20 free fermions in a decomino

· · A · ·
· · B · ·
· C D E F
G H I J ·

A to J are unit squares. Spinless fermions fill the lowest 20 levels λₙ of the continuum −∇² in their union, which has hard walls. Bound each level and the total energy. How evenly do they spread?

Bounds are rounded outwards (lower ones down, upper ones up). Gaps and percentages come from the printed bounds.

With area 10, the Li–Yau bound on the sum is 2π×20²/10 ≥ 251.3. Cutting the region into rectangles, and freeing each side that isn't entirely wall, lowers every level. A rectangle's levels are π² times the sum of (half-waves/length)² along x and y:

piece | size | hard on | levels/π²
AB | 1×2 | left, right, top | 1 + (1/4)² = 17/16; 1 + (3/4)² = 25/16; 1 + (5/4)² = 41/16; too high: 1 + (7/4)² = 65/16
CDEHIJ | 3×2 | bottom | 0 + (1/4)² = 1/16; (1/3)² + (1/4)² = 25/144; (2/3)² + (1/4)² = 73/144; 0 + (3/4)² = 9/16; (1/3)² + (3/4)² = 97/144; (2/3)² + (3/4)² = 145/144; 1 + (1/4)² = 17/16; 0 + (5/4)² = 25/16; 1 + (3/4)² = 25/16; (1/3)² + (5/4)² = 241/144; (4/3)² + (1/4)² = 265/144; (2/3)² + (5/4)² = 289/144; (4/3)² + (3/4)² = 337/144; 1 + (5/4)² = 41/16; (5/3)² + (1/4)² = 409/144; too high: 0 + (7/4)² = 49/16
F | 1×1 | right, bottom, top | (1/2)² + 1 = 5/4; too high: (3/2)² + 1 = 13/4
G | 1×1 | left, bottom, top | (1/2)² + 1 = 5/4; too high: (3/2)² + 1 = 13/4

Hard partitions raise every level:

piece | size | levels/π²
AB | 1×2 | 1 + (1/2)² = 5/4; 1 + 1 = 2; 1 + (3/2)² = 13/4; too high: 2² + (1/2)² = 17/4
CDEHIJ | 3×2 | (1/3)² + (1/2)² = 13/36; (2/3)² + (1/2)² = 25/36; (1/3)² + 1 = 10/9; 1 + (1/2)² = 5/4; (2/3)² + 1 = 13/9; 1 + 1 = 2; (4/3)² + (1/2)² = 73/36; (1/3)² + (3/2)² = 85/36; (2/3)² + (3/2)² = 97/36; (4/3)² + 1 = 25/9; (5/3)² + (1/2)² = 109/36; 1 + (3/2)² = 13/4; (5/3)² + 1 = 34/9; (4/3)² + (3/2)² = 145/36; (1/3)² + 2² = 37/9; too high: 2² + (1/2)² = 17/4
F, G | 1×1 | 1 + 1 = 2; too high: 1 + 2² = 5

Crouzeix–Raviart levels μₙ on triangles of diameter at most h give 1/λₙ ≤ 1/μₙ + (0.1893h)² (Liu). This proves λ₂₂ ≥ 38.2, which lets the Lehmann–Goerisch method turn 21 piecewise polynomial Ritz functions into lower bounds. Level by level, there are four lower bounds and two upper ones:

n | ≥ cut | ≥ enclosing 5×4 box | ≥ Liu | ≥ Lehmann | ≤ Ritz | ≤ partitioned
1 | 0.61 | 1.01 | 3.15 | 3.1678 | 3.1679 | 3.57
2 | 1.71 | 2.19 | 6.18 | 6.2204 | 6.2205 | 6.86
3 | 5.00 | 2.86 | 8.76 | 8.8462 | 8.8463 | 10.97
4 | 5.55 | 4.04 | 10.08 | 10.1690 | 10.1692 | 12.34
5 | 6.64 | 4.16 | 11.74 | 11.8111 | 11.8112 | 12.34
6 | 9.93 | 5.94 | 12.92 | 13.0148 | 13.0149 | 14.26
7 | 10.48 | 6.02 | 13.39 | 13.4752 | 13.4753 | 19.74
8 | 10.48 | 6.93 | 15.74 | 15.8508 | 15.8509 | 19.74
9 | 12.33 | 7.13 | 16.28 | 16.4000 | 16.4001 | 19.74
10 | 12.33 | 8.78 | 19.48 | 19.6693 | 19.6695 | 19.74
11 | 15.42 | 9.10 | 19.60 | 19.7392 | 19.7393 | 20.02
12 | 15.42 | 10.26 | 21.45 | 21.6711 | 21.6712 | 23.31
13 | 15.42 | 10.48 | 23.99 | 24.2541 | 24.2543 | 26.60
14 | 16.51 | 11.44 | 25.42 | 25.7474 | 25.7477 | 27.42
15 | 18.16 | 11.86 | 26.58 | 26.8991 | 26.8994 | 29.89
16 | 19.80 | 12.33 | 27.96 | 28.3378 | 28.3383 | 32.08
17 | 23.09 | 13.42 | 29.81 | 30.1655 | 30.1663 | 32.08
18 | 25.29 | 14.82 | 30.87 | 31.2690 | 31.2702 | 37.29
19 | 25.29 | 15.42 | 34.88 | 35.5366 | 35.5409 | 39.76
20 | 28.03 | 15.81 | 35.78 | 36.3764 | 36.3843 | 40.58

Below, bracketing sums the cut and partitioned columns, and the finer Liu row and the last row sum theirs. The other rows are separate runs. Rows with a polynomial degree use Lehmann–Goerisch and Ritz, on meshes that are plain or graded towards the re-entrant corners. Liu's totals are compared with the last upper bound.

method | size | total ≥ | total ≤ | gap/upper | time
bracketing | 4 and 4 pieces | 277 | 449 | 38% | –
Liu, h = 0.35 | 444 edges | 341.5 | – | 14% | 60 ms
Liu, h = 0.088 | 7536 edges | 394.0 | – | 1.2% | 1.0 s
degree 2 | 125 functions | no bound, as Ritz value 21 is 40.92 | 422.1 | – | 8 ms
degree 3 | 307 functions | 380 | 401 | 5.2% | 30 ms
degree 3, graded | 715 functions | 387 | 400 | 3.3% | 60 ms
degree 5, graded | 3231 functions | 398.620 | 398.638 | 0.0045% | 0.3 s

A uniform gas would have 2.00 particles per unit area. The trial determinant has these densities, uncertified:

   ·    · 1.38    ·    ·
   ·    · 1.75    ·    ·
   · 1.92 2.85 2.42 1.44
1.47 2.43 2.37 1.97    ·